Extending a lower bound as orbitals are added: 6 electrons in 5 orbitals of the molecule [OH][Be][OH]

The molecule BeH₂O₂ (SMILES [OH][Be][OH], with its heavy atoms numbered from the left). It lies along z. Bond lengths in Å: O1–H4 0.94. We keep 6 electrons in 5 localized RHF/def2-SVP orbitals, and freeze the other 16. Filled in the mean field: 1 = σ(O1–H4), 2 = px(O1), 3 = py(O1). Empty: 4 = σ*(O1–H4), 5 = s(Be).

Let a_p and b_p remove an up and a down electron from orbital p, and E_pq = a_p†a_q + b_p†b_q. Then H = Σ h_pq E_pq + ½ Σ (pq|rs) (E_pq E_rs − δ_qr E_ps) is defined by these rounded integrals, with h_pq = h_qp and (pq|rs) = (qp|rs) = (rs|pq). Any others are set to zero. That can drop small repulsion integrals, apart from their mean field, which we add to h. With that and the rounding, this H is only a model of the active space. Energies are in millihartree.
h11 = −4274, h22 = −3644, h33 = −3644, h44 = −2757, h55 = −1521, h14 = −674, h15 = −76, h45 = −117
(11|11) = 870, (11|22) = 632, (11|33) = 632, (11|44) = 731, (11|55) = 274, (22|22) = 707, (22|33) = 640, (22|44) = 538, (22|55) = 332, (33|33) = 707, (33|44) = 538, (33|55) = 332, (44|44) = 714, (44|55) = 253, (55|55) = 348
(12|12) = 65, (13|13) = 65, (14|14) = 175, (15|15) = 3, (23|23) = 34, (24|24) = 23, (25|25) = 12, (34|34) = 23, (35|35) = 12, (45|45) = 7
(11|14) = 112, (11|15) = 26, (11|45) = 37, (22|14) = 156, (22|15) = 11, (22|45) = 35, (33|14) = 156, (33|15) = 11, (33|45) = 35, (44|14) = 25, (44|15) = 19, (44|45) = 35, (55|14) = 48, (55|15) = −5, (55|45) = 6
(12|24) = 30, (12|25) = −4, (13|34) = 30, (13|35) = −4, (14|15) = 8, (14|45) = 14, (15|45) = 3, (24|25) = −2, (34|35) = −2

We have numbered the empty orbitals roughly in order of falling occupation, from a preliminary diagonalization of the whole active space. We begin with orbitals 1 to 4, dropping every term of H that has another, and then bring back orbital 5. H, E₀, the operators and the sums over orbitals always refer to the orbitals kept so far.

E₀ is the lowest energy of this finite-basis H for 6 electrons with total spin 0. ⟨H⟩ is linear in the moments γ_pq = ⟨E_pq⟩ and Γ(pq|rs) = ⟨E_pq E_rs⟩ − δ_qr γ_ps, the spin-free one- and two-electron reduced density matrices (RDMs). As H is real, we can take the state to be real, with γ_pq = γ_qp and Γ(pq|rs) = Γ(rs|pq) = Γ(qp|sr). Minimizing ⟨H⟩ over all values of the moments that meet a chosen set of necessary conditions is a semidefinite program, and gives a lower bound (the variational 2-RDM method, or bootstrap).

Our operators are the excitations E_pq, the triplet excitations M_pq = √6 b_p†a_q, the singlet pairs S_pq = b_q a_p + b_p a_q, the triplet pairs T_pq = √6 a_q a_p, the hole pairs S† and T†, and c_p = √2 a_p and c†. The square roots only clear fractions. Averaging a state over all directions of its spin leaves γ and Γ unchanged, so we always do so, for trial states too. Then γ and Γ determine the averages of our operators' products. Normal ordering gives
⟨E_pq†E_rs⟩ = δ_pr γ_qs + Γ(qp|rs)
⟨M_pq†M_rs⟩ = 3δ_pr γ_qs − Γ(qp|rs) − 2Γ(qs|rp)

The N-representability conditions that we impose are:
- Sum rules, two for the number of electrons and one for the total spin: Σ γ_pp = 6, Σ_r Γ(pq|rr) = 5γ_pq and Σ_r Γ(pr|rq) = −γ_pq.
- Box bounds: 0 ≤ γ_pp ≤ 2, 0 ≤ Γ(pp|qq) ≤ 4, and any other γ is within ±1 and Γ within ±2.
- ⟨A†A⟩ ≥ 0 for each single operator A above.
- The square O†O has ⟨O†O⟩ ≥ 0 for every real combination O of the operators in a chosen basis, so that their moment matrix ⟨A†B⟩ is positive semidefinite. It has a block for each type of operator, and the constant 1 counts as type E. Complete blocks give the P (S, T), Q (S†, T†) and G (E, M) conditions. With only two holes, as at the start, Q alone would already be exact.

This H is small enough to diagonalize, so we do that first. To make a trial state, we take the main kets of the exact lowest state, and optimize and round their amplitudes. This trial state, which we don't normalize, gives an upper bound. In its kets, pq creates the singlet pair a_p†b_q† + a_q†b_p†, and pp creates a_p†b_p†.
ψ = 200|11 22 33⟩ − 15|22 33 44⟩ − 2|11 22 44⟩ − 2|11 33 44⟩
Its energy is U ≈ −13565.671, and its correlation energy, counted from its first ket, is 13.7. The orbitals hold 1.99, 2.00, 2.00 and 0.01 electrons. By the gap we mean U minus the lower bound, and by a gain or loss a rise or fall of the lower bound. We also solve with complete blocks beforehand, and use that bound and E₀ to judge our progress and decide when to stop.

We start with an empty basis. The bound is then −15502.

At each step we look for single operators or small groups that would rule out the current minimizer, and shortlist them, mainly by cheap estimates that use ψ. We try each candidate by solving again, and keep the one that raises the bound most per operator. Those that we show or work through are picked afterwards: the winner, and a sample that favours large gains and violations. Choices are made before rounding, and ties or very near ties are broken arbitrarily. Gains, losses and computed bounds follow from the rounded gaps, so a very small gain or loss shows as zero. Moments, matrix entries, weights and other diagnostics are each rounded from unrounded values, so they can disagree in the last digits, or show as zero when small. Numbers are computed in floating point unless they are called proved. Proved bounds are rounded outwards, and the windows between them come from the printed numbers, as do percentages. By the minimizer we mean the optimal moments, taken near their analytic centre if they aren't unique.

The dual solution is a certificate: it writes ⟨H⟩ as the bound plus nonnegative terms, such as weighted squares. A term's slack is its value in ψ, so the slacks add up to the gap and show where the bound, or ψ, falls short. In a tight certificate, an operator's square can therefore have a large weight only if the operator nearly annihilates ψ. A certificate's split into squares isn't unique, so squares that we quote in different places can come from different splits. In tables, O combines the new operators, and perhaps some already in the basis, so that its square has a negative average at the minimizer.

Step 1. The gap is 1936. We try 22 candidates, and show 7.
Terms with most slack, taking at most one from each block: 210(2 − Γ(14|44)) has 421; 175(2 + Γ(14|14)) has 324; 68(2 + Γ(12|24)) has 135.
The off-diagonal moments that lower the minimizer's energy most, relative to ψ, are Γ(14|22) = −2 (0.00 in ψ; coefficient 312 in ⟨H⟩, counting every term with this moment), Γ(14|33) = −2 (0.00 in ψ; coefficient 312 in ⟨H⟩) and Γ(14|14) = −2 (−0.15 in ψ; coefficient 175 in ⟨H⟩).
add | O | ⟨O†O⟩ | in ψ | gain
E41, E44 | E44 − 0.6 E41 | −1.7 | 0.74 | 412
M11, M14, M44 | M14 + 0.7 M11 + 0.7 M44 | −17 | <0.1 | 936
M14, M22, M44 | M14 − 0.7 M22 + 0.7 M44 | −17 | <0.1 | 642
M14, M44 | M14 + M44 | −12 | <0.1 | 583
M23, M32 | M23 − M32 | −12 | <0.1 | 68
S11, S14, S44 | S14 − S44 − 0.7 S11 | −17 | 1.6 | 1134
S14†, S44† | S14† − 0.6 S44† | −3.4 | 1.4 | 452
We keep S11, S14 and S44.

Steps 2 to 7, showing only what we keep:
step | gap | add | O | ⟨O†O⟩ | in ψ | gain
2 | 802 | S22, S33 | S14 + 0.7 S22 + 0.7 S33 | −11 | 3.9 | 458
3 | 344 | M11, M14 | M11 + M14 | −5.8 | 0.03 | 144
4 | 200.0 | S11†, S22† | S11† + S22† | −7.9 | 0.03 | 45.5
5 | 154.5 | S33† | S11† + S33† | −7.3 | 0.03 | 124.5
6 | 30.0 | S44† | S11† + 0.2 S44† | −0.13 | 0.062 | 23.5
7 | 6.52 | S14† | S14† + S22† | −0.29 | <0.001 | 6.37

With 12 operators added, the gap is 0.152. We stop here, and accept this gap against the 0.134 that complete blocks would leave. We try removing each operator in turn, and drop M11 and M14, which add little. The gap is then 0.152.

The sum-of-squares certificate for the conditions that we chose, rounded to rational numbers and verified in exact arithmetic, proves E₀ ≥ −13565.823.

With the trial state, we have proved −13565.823 ≤ E₀ ≤ −13565.670, a window of 0.153, or 1.1% of ψ's correlation energy. Our earlier diagonalization gave E₀ ≈ −13565.804, so the lower bound is off by 0.019 and the upper by 0.134.

Now bring back orbital 5, s(Be). That can lower E₀, so the last lower bound need not hold.

As before, we first diagonalize H, solve with complete blocks, and make a trial state:
ψ = 500|11 22 33⟩ − 38|22 33 44⟩ − 6|11 22 44⟩ − 6|11 33 44⟩ − 4|11 22 55⟩ − 4|11 33 55⟩ − 4|14 22 33⟩
Its energy is U ≈ −13565.997, and its correlation energy, counted from its first ket, is 14.0. The orbitals hold 1.99, 2.00, 2.00, 0.01 and 0.00 electrons.

With the basis that we have, the bound is −14847.

No operator in the basis acts on the new orbital yet. So for as long as box bounds account for over 30% of the gap, we try whole classes of operators that do, and keep the class that gains most per operator if it closes at least a fifth of the gap. The gap is 1281.
Slack in each block or other part of the certificate, leaving out any that rounds to zero: box bounds 1281.
Off the diagonal, the energy is lowered most by Γ(14|22) = −1.03 (−0.03 in ψ; coefficient 312 in ⟨H⟩), Γ(14|33) = −1.03 (−0.03 in ψ; coefficient 312 in ⟨H⟩) and Γ(11|45) = −2 (0.00 in ψ; coefficient 74 in ⟨H⟩).
add | gain
E15, E25, E35, E45 | 108
E15, E25, E35, E45, E51, E52, E53, E54, E55 | 475
E51, E52, E53, E54 | 96
M15, M25, M35, M45 | 432
M15, M25, M35, M45, M51, M52, M53, M54, M55 | 800
M51, M52, M53, M54 | 285
S15, S25, S35, S45, S55 | 777
S15†, S25†, S35†, S45†, S55† | 716
T15, T25, T35, T45 | 0
T15†, T25†, T35†, T45† | 0
We keep S15, S25, S35, S45 and S55.

The gap is 504.
Terms with most slack: 162(2 − Γ(14|55)) has 324.
Off the diagonal, the energy is lowered most by Γ(14|22) = −1.03 (−0.03 in ψ; coefficient 312 in ⟨H⟩), Γ(14|33) = −1.03 (−0.03 in ψ; coefficient 312 in ⟨H⟩) and γ15 = 1 (0.00 in ψ; coefficient −152 in ⟨H⟩).
add | gain
E15, E25, E35, E45 | 321
E15, E25, E35, E45, E51, E52, E53, E54, E55 | 417
E51, E52, E53, E54 | 260
M15, M25, M35, M45 | 324
M15, M25, M35, M45, M51, M52, M53, M54, M55 | 425
M51, M52, M53, M54 | 70
S15†, S25†, S35†, S45†, S55† | 108
T15, T25, T35, T45 | 323
T15†, T25†, T35†, T45† | 239
We keep M15, M25, M35 and M45.

The gap is 180.1.
Terms with most slack: 40(1 + γ45) has 40; 20(2 − Γ(15|44)) has 40; 34(1 − γ15) has 34.
Off the diagonal, the energy is lowered most by γ15 = 1 (0.00 in ψ; coefficient −152 in ⟨H⟩), Γ(22|45) = −2 (0.00 in ψ; coefficient 70 in ⟨H⟩) and Γ(33|45) = −2 (0.00 in ψ; coefficient 70 in ⟨H⟩).
add | gain
E15, E25, E35, E45 | 0.0
E15, E25, E35, E45, E51, E52, E53, E54, E55 | 98.8
E51, E52, E53, E54 | 0.0
M51, M52, M53, M54 | 0.1
M51, M52, M53, M54, M55 | 101.3
S15†, S25†, S35†, S45†, S55† | 107.3
T15, T25, T35, T45 | 0.1
T15†, T25†, T35†, T45† | 0.0
We keep S15†, S25†, S35†, S45† and S55†.

We try the classes once more, but the one that gains most per operator would close less than a fifth of the gap, so we leave it out.

Step 1. The gap is 72.8. We try 25 candidates, and show 10.
Slack by part: box bounds 72, S† 1.
Terms with most slack: 20(2 − Γ(15|44)) has 40; 16(2 + Γ(14|51)) has 32.
(a) The minimizer has Γ(14|51) = −2 (0.00 in ψ; coefficient 16 in ⟨H⟩), γ11 = 1.99, γ55 = 0.00, Γ(11|11) = 1.99, Γ(11|45) = 2.00, Γ(44|55) = 0.00 and Γ(45|54) = 0.00. For O = M11 − M45,
⟨O†O⟩ = [3γ11 − 3Γ(11|11)] + [3γ55 − 2Γ(44|55) − Γ(45|54)] + 2[Γ(11|45) + 2Γ(14|51)] = 0.00 + 0.00 − 4.00 = −4.00, against less than 0.01 in ψ.
Adding M11 would constrain Γ(14|51), whose box-bound term has slack 32. It gains 32.0.
(b) The minimizer has Γ(15|44) = 2 (0.00 in ψ; coefficient 38 in ⟨H⟩). For A = M14, B = M54 and C = M44,
⟨A†A⟩ = 3γ44 − 2Γ(11|44) − Γ(14|41) = 0.03
⟨A†B⟩ = −Γ(14|45) − 2Γ(15|44) = −2.00, ⟨B†B⟩ = 3γ44 − 2Γ(44|55) − Γ(45|54) = 0.04
⟨A†C⟩ = −3Γ(14|44) = −0.01, ⟨B†C⟩ = −3Γ(44|45) = 0.00, ⟨C†C⟩ = 3γ44 − 3Γ(44|44) = 0
So O = A + B + 0.01C has ⟨O†O⟩ = −3.9, against 0.07 in ψ.
Adding M14, M44 and M54 would constrain Γ(15|44) and Γ(14|51), whose box-bound terms have slack 40 + 32 = 72. They gain 72.4, and separately they gain 32.1, 40.2 and 0.0.
(c) The minimizer has Γ(14|45) = −2.00 (0.00 in ψ; coefficient 28 in ⟨H⟩), γ44 = 0.01, Γ(11|55) = 0.00, Γ(15|44) = 2, Γ(15|51) = 0.00 and Γ(44|44) = 0.01. For O = M15 − M44,
⟨O†O⟩ = [3γ55 − 2Γ(11|55) − Γ(15|51)] + [3γ44 − 3Γ(44|44)] + 2[2Γ(14|45) + Γ(15|44)] = 0.00 + 0.00 − 4.00 = −4.00, against less than 0.01 in ψ.
Adding M44 would constrain Γ(15|44), whose box-bound term has slack 40. It gains 40.2.
Gains from other candidates: M11, M14 and M54 → 71.9; M14 → 32.1; M31 → 0.0; M33 → 0.0; T14, T15 and T45 → 72.2; T14 and T45 → 40.0; T14†, T15† and T45† → 67.9.
We keep M44, which flips the spin in σ*(O1–H4).

Step 2. The gap is 32.6. We try 22 candidates, and show 8.
(a) The minimizer has Γ(11|45) = 2.00 (0.00 in ψ; coefficient 74 in ⟨H⟩), γ44 = 0.01, γ45 = 0.00, γ55 = 0.00, Γ(11|44) = 0.00, Γ(11|55) = 0.00, Γ(14|41) = 0.00, Γ(14|51) = −2 and Γ(15|51) = 0.00. For O = M14 + M15,
⟨O†O⟩ = [3γ44 − 2Γ(11|44) − Γ(14|41)] + [3γ55 − 2Γ(11|55) − Γ(15|51)] + 2[3γ45 − 2Γ(11|45) − Γ(14|51)] = 0.03 + 0.00 − 4.00 = −3.97, against 0.03 in ψ.
Adding M14 would constrain Γ(14|51), whose box-bound term has slack 32.0. It gains 32.2.
(b) The minimizer has Γ(34|53) = 1.00 (0.00 in ψ; coefficient −4 in ⟨H⟩), γ33 = 2.00, Γ(33|33) = 2.00, Γ(33|45) = −1.00, Γ(44|55) = 0.00 and Γ(45|54) = 0.00. For O = M33 + M45,
⟨O†O⟩ = [3γ33 − 3Γ(33|33)] + [3γ55 − 2Γ(44|55) − Γ(45|54)] − 2[Γ(33|45) + 2Γ(34|53)] = 0.00 + 0.00 − 2.00 = −2.00, against less than 0.01 in ψ.
Adding M33 gains 0.0. The new minimizer satisfies this square mainly by moving Γ(34|53) from 1.00 to 0.61.
(c) For O = E14 + E15,
⟨O†O⟩ = [γ44 + Γ(14|41)] + [γ55 + Γ(15|51)] + 2[γ45 + Γ(14|51)] = 0.01 + 0.00 − 4.00 = −3.99, against 0.01 in ψ.
Adding E14 and E15 would constrain Γ(14|51), whose box-bound term has slack 32.0. They gain 32.0.
Gains from other candidates: E11, E22 and E45 → 30.1; M11 → 32.0; M34 → 0.0; T14 and T15 → 32.0; T14† and T15† → 31.9.
We keep M14, which moves an electron from σ*(O1–H4) to σ(O1–H4) and flips its spin. Since M14 puts an electron into the nearly full σ(O1–H4), it nearly annihilates ψ, and its square averages to only 0.034 there. The new certificate has M14 in the square of M44 + 0.42 M45 + 0.33 M15 + 0.18 M14, with weight 131.

With 16 operators added, the gap is 0.409. We stop here, and accept this gap against the 0.058 that complete blocks would leave. We try removing each operator in turn, and drop M25, M35, S25, S35, S25† and S35†, which add little. The gap is then 0.409.

The sum-of-squares certificate for the conditions that we chose, rounded to rational numbers and verified in exact arithmetic, proves E₀ ≥ −13566.407. These are some of its main squares:
weight | operator | slack
287 | S11† − 0.12 S14† + 0.08 S44† + 0.06 S22† + … | 0.047
283 | S44 − 0.14 S14 + 0.08 S45 + 0.08 S15 + … | 0.013
167 | M44 + 0.14 M14 + 0.09 M45 − 0.06 M15 | 0.009
105 | S22† + 0.05 S33† − 0.03 S15† + … | 0.044
76 | S55 − 0.14 S45 + 0.03 S14 + … | 0.038
To see why S11† and S44† go together, note that S11†|22 33 44⟩ = S44†|11 22 33⟩. These kets have amplitudes −38 and 500 in ψ, so they cancel in S11† + 0.076 S44†. Its square averages to less than 0.00001 in ψ, against 0.023 for S11† alone.
Since S44 takes an electron from the nearly empty σ*(O1–H4), it nearly annihilates ψ, and its square averages to only 0.024 there.

With the trial state, we have proved −13566.407 ≤ E₀ ≤ −13565.997, a window of 0.410, or 2.9% of ψ's correlation energy. Our earlier diagonalization gave E₀ ≈ −13566.046, so the lower bound is off by 0.361 and the upper by 0.049.

Here is a summary, with the gaps that complete blocks would leave, alone and with the T1 and T2 conditions (⟨O†O + OO†⟩ ≥ 0 for every cubic O):
orbitals | operators kept | gap | with P, Q and G | with T1 and T2 too
4 | 10 | 0.152 | 0.134 | 0.134
5 | 20 | 0.409 | 0.058 | 0.049